Consistent marginals for the spin-½ Heisenberg J₁–J₂ chain with a field along x

Each site n ∈ ℤ has a spin Sₙ of length ½ (ħ = 1), and

H = Σₙ [Sₙ·Sₙ₊₁ + 2 Sₙ·Sₙ₊₂ − 0.25 Sˣₙ].

Bound the ground-state energy per site, e, by requiring a cluster's density matrix to look translation invariant.

Gaps and percentages come from the printed, rounded numbers, unless stated otherwise.

On S₁…S₅, sharing each term equally among its copies gives

K = (1/4) (S₁·S₂ + S₂·S₃ + S₃·S₄ + S₄·S₅) + (2/3) (S₁·S₃ + S₂·S₄ + S₃·S₅) − (1/20) (Sˣ₁ + Sˣ₂ + Sˣ₃ + Sˣ₄ + Sˣ₅),

whose translates add up to H. The lowest of the 32 levels of K is −1.2059. So e ≥ −1.206 (bounds are verified and rounded outwards). Averaged over translations, the true state has the same reduced density matrix (marginal) on S₁…S₄ and S₂…S₅, and minimizing ⟨K⟩ under that condition raises the bound to −1.016. To see what matters, each row below requires one more operator to have the same mean on all its copies in the cluster. Each was picked for its gain and simplicity, from up to 13 tried at that step.

operator | copies' means in the previous optimal density matrix | e ≥ | part of the full gain so far | lost if only this row is dropped (from unrounded values)
Sₙ·Sₙ₊₂ | −0.49, −0.74, −0.49 | −1.065 | 74% | 79%
Sˣₙ | 0.22, 0.09, −0.12, 0.09, 0.22 | −1.043 | 86% | 17%
Sₙ·Sₙ₊₁ | −0.15, 0.03, 0.03, −0.15 | −1.016 | 100% | 14%

The multipliers of these conditions add terms that cancel between translates. Rounded, they give the certificate

K′ = 0.17 S₁·S₂ + 0.33 S₂·S₃ + 0.33 S₃·S₄ + 0.17 S₄·S₅ + 0.99 S₁·S₃ + 0.02 S₂·S₄ + 0.99 S₃·S₅ − 0.04 Sˣ₁ − 0.01 Sˣ₂ − 0.15 Sˣ₃ − 0.01 Sˣ₄ − 0.04 Sˣ₅.

The lowest of the 32 levels of K′ is −1.0188. So e ≥ −1.019. The last row's −1.016 uses the multipliers before rounding, in a separate certificate.

Matrix-product states of bond dimension χ give e ≤ −0.697 (χ = 2), −0.869 (χ = 4), −0.886 (χ = 8), −0.897 (χ = 16) and −0.899 (χ = 32). The best product state found has −0.519, so the correlation energy is about 0.380. The table's three lower bounds impose no condition, equal means for the terms of H, and equal marginals. The gap from the third to −0.899 is given relative to the correlation energy.

cluster | states | no condition | terms of H | marginals | gap | time
S₁S₂S₃ | 8 | −37/24 | −1.5 | −1.5 | 158% | 0.01 s
S₁…S₄ | 16 | −1.514 | −1.5 | −1.5 | 158% | 0.01 s
S₁…S₅ | 32 | −1.206 | −1.016 | −1.016 | 31% | 0.02 s
S₁…S₆ | 64 | −1.101 | −1.015 | −1.013 | 30% | 0.2 s
S₁…S₇ | 128 | −1.074 | −1.008 | −1.007 | 28% | 2 s

Hence −1.007 ≤ e ≤ −0.899. The lower bound comes from the marginals on S₁…S₇, by a separate certificate that is not printed. On S₁…S₇, operators outside H close 0.9% of the gap left at −1.008.

uncertified mean | optimum on 5 spins | on 7 | trial state
Sₙ·Sₙ₊₁ | −0.031 | −0.013 | −0.029
Sₙ·Sₙ₊₂ | −0.490 | −0.496 | −0.434
Sˣₙ | 0.016 | 0.000 | 0.012

The optimum has entropy 2.19 bits on S₁…S₅ but 2.40 on S₁…S₄, a drop that no translation-invariant state can have. On S₁…S₇ the drop is 1.0 bits.

With coefficient g on O = Sˣₙ, equal marginals within S₁…S₆ and freshly optimized trial states with χ ≤ 16 give:

g | e ≥ | e ≤ | product state | gap | ⟨O⟩ at the optimum | in the trial state
−0.125 | −1.013 | −0.896 | −0.516 | 31% | 0.002 | 0.006
−0.25 | −1.013 | −0.897 | −0.519 | 31% | 0.007 | 0.012
−0.375 | −1.015 | −0.899 | −0.523 | 31% | 0.017 | 0.019
−0.5 | −1.018 | −0.902 | −0.528 | 31% | 0.027 | 0.026
−0.75 | −1.027 | −0.910 | −0.543 | 32% | 0.048 | 0.040